Frustrating spins 1 on a ring of 7 with one edge capped

All 8 sites have spin s = 1. H = Σ J Sᵢ·Sⱼ over 9 bonds:
J = 1 on 1–7, 2–3, 3–4, 5–6
J = −1 on 1–8, 4–5, 6–7
J = x on 1–2, 2–8
As x rises from 0, bound the first point x* at which the ground state's total spin changes.

Bounds are rounded outwards (lower ones down, upper ones up), and the intercepts and slopes of the states' lines are rounded up. Percentages come from the printed bounds.

Write H = A + xB. For x ≤ 0, Lieb–Mattis applies to the sublattices {1,2,4,5,8} and {3,6,7}, of spins 5×1 = 5 and 3×1 = 3, so S = 2. Let E be the lowest energy with S = 2, and F that of the other 8 sectors. Certified diagonalization (<0.1 s) gives, at x = 0:
S | multiplets | energy ≥ | slope ⟨B⟩ ≤
0 | 91 | −8.449 | −1.986
1 | 232 | −8.617 | −0.840
2 | 280 | −8.817 | 1.380
3 | 238 | −8.115 | 1.387
4 | 154 | −7.109 | 1.411
5 | 76 | −5.669 | 1.563
The 3 sectors left out have energy ≥ −3.950.

Split B into solvable pieces, with S(…) summing spins:
  S₂·S(1,8) ≥ −1×(2 + 1) = −3
So B ≥ −3. By Weyl, F ≥ −8.617 − 3x while E's state at x = 0 gives E ≤ −8.816 + 1.38x, so x* ≥ 0.199/4.38 ≥ 0.0454.

E and F are concave, so they lie above their chords and below their states' lines ⟨A⟩ + x⟨B⟩. The spin holds while one of E's lines is under F's chords, and has changed once one of F's lines is under E's chords. A coarse scan first finds the spin changed at x = 0.5, so start there.
x = 0.5: E ≥ −8.783 with line −7.887 − 1.79x, and F ≥ −9.602 (S = 0) with line −8.338 − 2.526x.
  −8.816 + 1.38x minus F's chord is −0.199 at 0 and 1.476 at 0.5, so x* ≥ 0.5×0.199/1.675 ≥ 0.059.
  −8.338 − 2.526x minus E's chord is 0.479 at 0 and −0.818 at 0.5, so x* ≤ 0.5×0.479/1.297 ≤ 0.19.
x = 0.1: E ≥ −8.689 with line −8.805 + 1.172x, and F ≥ −8.722 (S = 1) with line −8.598 − 1.236x.
  −8.805 + 1.172x minus F's chord is −0.188 at 0 and 0.0342 at 0.1, so x* ≥ 0.1×0.188/0.2222 ≥ 0.0846.
  −8.598 − 1.236x minus E's chord is 0.219 at 0 and −0.0326 at 0.1, so x* ≤ 0.1×0.219/0.2516 ≤ 0.0871.
x = 0.086: E ≥ −8.7053 with line −8.809 + 1.2077x, and F ≥ −8.7049 (S = 1) with line −8.6024 − 1.1911x.
  [0, 0.086] is safe: at worst, at 0.086, −8.7051 < −8.7049.
  −8.809 + 1.2077x minus F's chord is −0.0002378 at 0.086 and 0.03377 at 0.1, so x* ≥ 0.086 + 0.014×0.0002378/0.0340078 ≥ 0.08609.
  −8.6024 − 1.1911x minus E's chord is 0.0004654 at 0.086 and −0.03251 at 0.1, so x* ≤ 0.086 + 0.014×0.0004654/0.0329754 ≤ 0.08620.

So 0.08609 ≤ x* ≤ 0.08620. The width is 0.13% of the lower end, and Weyl's bound reached 53% of that end. To first order in x, S = 1 would cross at (−8.617 + 8.817)/(1.38 + 0.84) ≈ 0.0901. Classical spins start to cant near 0.0799. Further diagonalization finds a ground state with S = 1 at x = 0.0864; S = 0 at x = 0.5, 1, 1.5, 2, 3, 5 and 10.